Local energies of the XY chain in a transverse field

Each site n ∈ ℤ has a spin ½, with Pauli matrices Xₙ, Yₙ, Zₙ, and

H = Σₙ [−XₙXₙ₊₁ − 0.5 YₙYₙ₊₁ − 0.25 Zₙ].

Bound the ground-state energy per site, e, by Barta's inequality with Jastrow functions.

Bounds are rounded outwards (lower ones down, upper ones and ⟨H⟩ up). Gaps come from the printed bounds.

No off-diagonal element in the z basis is positive. The ground state is then nonnegative, so for any ψ > 0, e is an average of the local energy Hψ/ψ per site over configurations, and at least its minimum.

For ψ = 1 the local energy is −0.75 on the repeated pattern ↑, −0.25 on ↓, −1.5 on ↑↓, −1.25 on ↑↑↓ and −1.125 on ↑↑↑↓, and a search of all patterns finds nothing lower than −1.5.

For ψ = Πₙ u^((1/2) Zₙ) v^((1/2) ZₙZₙ₊₁), lowering Zₙ and lowering Zₙ₊₁ multiplies ψ by u⁻² v^(−Zₙ₋₁ − Zₙ₊₂); lowering Zₙ and raising Zₙ₊₁, by v^(−Zₙ₋₁ + Zₙ₊₂) (with the values before the move).

pattern | local energy | at u = 6/5, v = 7/8
↑ | −0.25 − 0.5u⁻²v⁻² | −0.7035
↓ | 0.25 − 0.5u²v⁻² | −0.6904
↑↓ | −1.5v² | −1.1484
↑↑↓ | −13/12 − (1/6)u⁻²v² | −1.1719
↑↑↓↓ | −0.125(u⁻²v² + u²v²) − 0.75v⁻² | −1.1839

Each piece of the local energy depends on at most four consecutive spins, so a configuration is a path through overlapping words, and the lowest is a cycle. The table shows a few, including the lowest from a search of them all, the pattern ↑↑↓↓, so e ≥ −1.1839.

A matrix-product state of bond dimension 16 gives e ≤ −1.0759. Each row below optimizes one factor for every product of z components of its type. The factors printed above were simplified, so a row of the same type can do better. A gap is the distance to −1.0759 as a fraction of |e| ≈ 1.0759.

products | factors | e ≥ | gap | some lowest patterns | ⟨H⟩ in ψ | time
one site | 1 | −1.5 | 39% | ↑↓ | −0.99999 | 0.01 s
pairs, distance ≤ 1 | 2 | −1.172 | 8.9% | ↑↓, ↑↑↓, ↑↑↓↓ | −1.056 | 0.01 s
pairs, distance ≤ 2 | 3 | −1.130 | 5.0% | ↓, ↑↓, ↑↑↓↓ | −1.0739 | 0.02 s
pairs, distance ≤ 3 | 4 | −1.114 | 3.5% | ↓, ↑↑↑↓↓, ↑↑↓↑↓ | −1.0737 | 0.02 s
pairs, distance ≤ 4 | 5 | −1.112 | 3.4% | ↑, ↓, ↑↑↓↑↓ | −1.0731 | 0.01 s
pairs, distance ≤ 5 | 6 | −1.107 | 2.9% | ↑↓, ↑↑↓, ↑↑↓↑↓ | −1.0732 | 0.04 s
pairs, distance ≤ 6 | 7 | −1.107 | 2.9% | ↑↓, ↑↑↓, ↑↑↓↑↓ | not computed | 0.1 s
degree ≤ 4, distance ≤ 4 | 15 | −1.089 | 1.2% | ↑, ↑↓↓↓↓, ↑↓↓↓↓↓ | −1.07575 | 0.1 s
degree ≤ 4, distance ≤ 5 | 26 | −1.0858 | 0.92% | ↑↓↓↓↓, ↑↑↑↑↓↓↓, ↑↑↑↓↑↓↓ | −1.07569 | 0.4 s

So local energies and that state give −1.0858 ≤ e ≤ −1.0759. The lower bound comes from the optimized factors of the row “degree ≤ 4, distance ≤ 5”, by a separate certificate that is not printed. For comparison, locally translation-invariant density matrices on seven spins give e ≥ −1.0831 (0.5 s), a gap of 0.0072, which is 1.4 times narrower than the 0.0099 of local energies. Altogether, with those density matrices, −1.0831 ≤ e ≤ −1.0759.